Levels of a power plus a logarithm, bounded by its classical partition function

In the continuum in three dimensions, H = −∇² + V(r) (ħ = 1, mass ½), with V(r) = √r + 4 ln r. Bound the lowest level E for ℓ = 3, 7, 8 and 10, from integrals of the Boltzmann factor e^(−tV). Errors, in brackets, are relative to the kinetic energy.

Bounds are rounded outwards (lower ones down, upper ones up). Errors come from the printed numbers, unless stated otherwise.

Dividing out r^ℓ makes each of these levels a ground state in D = 3 + 2ℓ dimensions. There the classical partition function is Z = cJ/t^(D/2), with J = ∫r^(D−1) e^(−tV) dr and c = 2^(1−D)/Γ(D/2). Golden–Thompson gives e^(−tE) ≤ Z for every t (Symanzik's bound). One can instead bound the kinetic energy by the density's entropy (log-Sobolev), and then use Gibbs' variational principle. That raises the bound to E ≥ (D ln(e/2) − ln Z)/t, which is exact for an oscillator. For comparison, Hardy's inequality gives E ≥ min[V + 0.25(D − 2)²/r²]. From above, ψ = e^(−tV/2) has the energy ⟨V⟩ + 0.25t²⟨V′²⟩, where V′ = 4/r + 0.5/√r. Integrals are enclosed in interval arithmetic, and errors are measured from the middle of a validated node count's interval.

For ℓ = 3, D = 9, c = 1/(1680√π) and 8.064 < E < 8.065, with a kinetic energy near 2.42.
- Hardy's inequality gives the minimum of V + 12.25/r², at r ≈ 2.3, so E ≥ 7.16 (37%).
- Symanzik, at t = 1.9: J ≈ 0.5558 and ln Z ≈ −11.475, so E ≥ 6.03 (84%).
- Log-Sobolev, at t = 1.8: J ≈ 0.8959, so tE is at least about 2.762 + 10.754, and E ≥ 7.50 (23%). Numerically, Gibbs' step causes 93% of the unrounded error.
- The trial state, at t = 1.6: ⟨V⟩ ≈ 11.885 and ⟨V′²⟩ ≈ 3.5570, so E ≤ 14.17 (252%).

The log-Sobolev bound in the other sectors:
ℓ | c | t | J | ln Z | lower
7 | 1/(518918400√π) | 3.3 | 0.5216 | −31.439 | 11.10 (11%)
8 | 1/(17643225600√π) | 3.6 | 0.9452 | −36.391 | 11.72 (9.6%)
10 | 1/(28158588057600√π) | 4.3 | 1.357 | −48.010 | 12.80 (7.6%)

The other two lower bounds, the trial state's upper bound, and the true level with its uncertified kinetic energy:
ℓ | Hardy | Symanzik | trial state | E between | ⟨T⟩
7 | 10.90 (19%) | 9.54 (71%) | 13.98 (101%) | 11.377 and 11.378 | 2.57
8 | 11.54 (17%) | 10.15 (70%) | 14.17 (85%) | 11.970 and 11.971 | 2.60
10 | 12.64 (14%) | 11.19 (68%) | 14.71 (64%) | 13.001 and 13.002 | 2.66

Hardy beats Symanzik for ℓ = 3, 7, 8 and 10, but never beats log-Sobolev here.